A renormalized lower bound for a spin-½ chain with XXZ, ZXX and ZIZ terms

Each site n ∈ ℤ has a spin ½, with Pauli matrices Xₙ, Yₙ, Zₙ, and

H = Σₙ [−XₙXₙ₊₁Zₙ₊₂ − ZₙXₙ₊₁Xₙ₊₂ − ZₙZₙ₊₂].

Bound the ground-state energy per site, e, by consistent marginals that a matrix-product tensor compresses.

Bounds are rounded outwards (lower ones down, upper ones up). Gaps come from the printed numbers.

Take the matrix-product state with A(↑) = [[7, 0], [0, 0]] and A(↓) = [[0, 3], [3, 0]]. On the entries 11, 12, 22 of a symmetric M, its transfer map M → ΣAMAᵀ is [[49, 0, 9], [0, 9, 0], [9, 0, 0]], with leading eigenvalue (49 + 5√109)/2 ≈ 50.60. Contracting with the fixed point [[0.849, 0], [0, 0.151]] (shown rounded) on both sides gives ⟨XₙXₙ₊₁Zₙ₊₂⟩ = 0.31278, ⟨ZₙXₙ₊₁Xₙ₊₂⟩ = 0.31278 and ⟨ZₙZₙ₊₂⟩ = 0.76620, so e ≤ −1.3917. Bond dimension χ = 48 gives e ≤ −1.4108. The best product state found has −1.2199, which puts the correlation energy at about 0.1909. Gaps to −1.4108, in brackets below, are fractions of that.

Minimizing the energy over density matrices of a window whose left and right marginals agree gives e ≥ −2.237 on 3 sites (433%), −1.733 on 4 (169%), −1.438 on 5 (14%), −1.435 on 6 (13%), −1.422 on 7 (5.9%) and −1.422 on 8 (5.9%), the last in 14 s.

Beyond six sites, keep only ω = (1⊗W⊗1)ρ(1⊗W⊗1)ᵀ, of side 4χ², where W sends the inner spins to the product of their matrices: ↑↑ → [[49, 0], [0, 0]], ↑↓ → [[0, 21], [0, 0]], ↓↑ → [[0, 0], [21, 0]], ↓↓ → [[9, 0], [0, 9]], and so on. If R and L multiply in one more spin's matrix on the right and on the left, the next length's ω′ ⪰ 0 has tr_right ω′ = (1⊗R)ω(1⊗R)ᵀ and tr_left ω′ = (L⊗1)ω(L⊗1)ᵀ. The state is also averaged over the rotation by π about z, which the six-site ρ must respect. The true state meets all these conditions whatever the tensor, so each entry below is a lower bound on e. A column ends when it stalls, closes the gap or grows costly.

sites | side of ρ | the tensor above | a χ = 3 tensor with energy −1.4082 | a χ = 4 tensor with energy −1.4097
8 | 256 | −1.435 (13%), 0.1 s | −1.424 (6.9%), 0.4 s | −1.422 (5.9%), 3 s
12 | 4096 | −1.435 (13%), 0.2 s | −1.423 (6.4%), 2 s | −1.4140 (1.7%), 13 s
16 | 65536 | not run | −1.423 (6.4%), 3 s | −1.4139 (1.6%), 22 s
24 | 2²⁴ | not run | not run | −1.4139 (1.6%), 58 s

Compression leaves a gap of 0.0031 at best in this table, 3.6 times smaller than the 0.0112 of eight full sites. A random χ = 2 tensor gives −1.427 (8.5%) on 12 sites, which beats the tensor above there. Altogether −1.4139 ≤ e ≤ −1.4108. The lower bound comes from the table's entry for 24 sites and χ = 4, and the upper from the state with χ = 48, by separate certificates that are not printed.

uncertified mean | optimum on 24 sites, χ = 4 | a trial state of large χ
XₙXₙ₊₁Zₙ₊₂ | 0.3565 | 0.3497
ZₙXₙ₊₁Xₙ₊₂ | 0.3565 | 0.3497
ZₙZₙ₊₂ | 0.7009 | 0.7116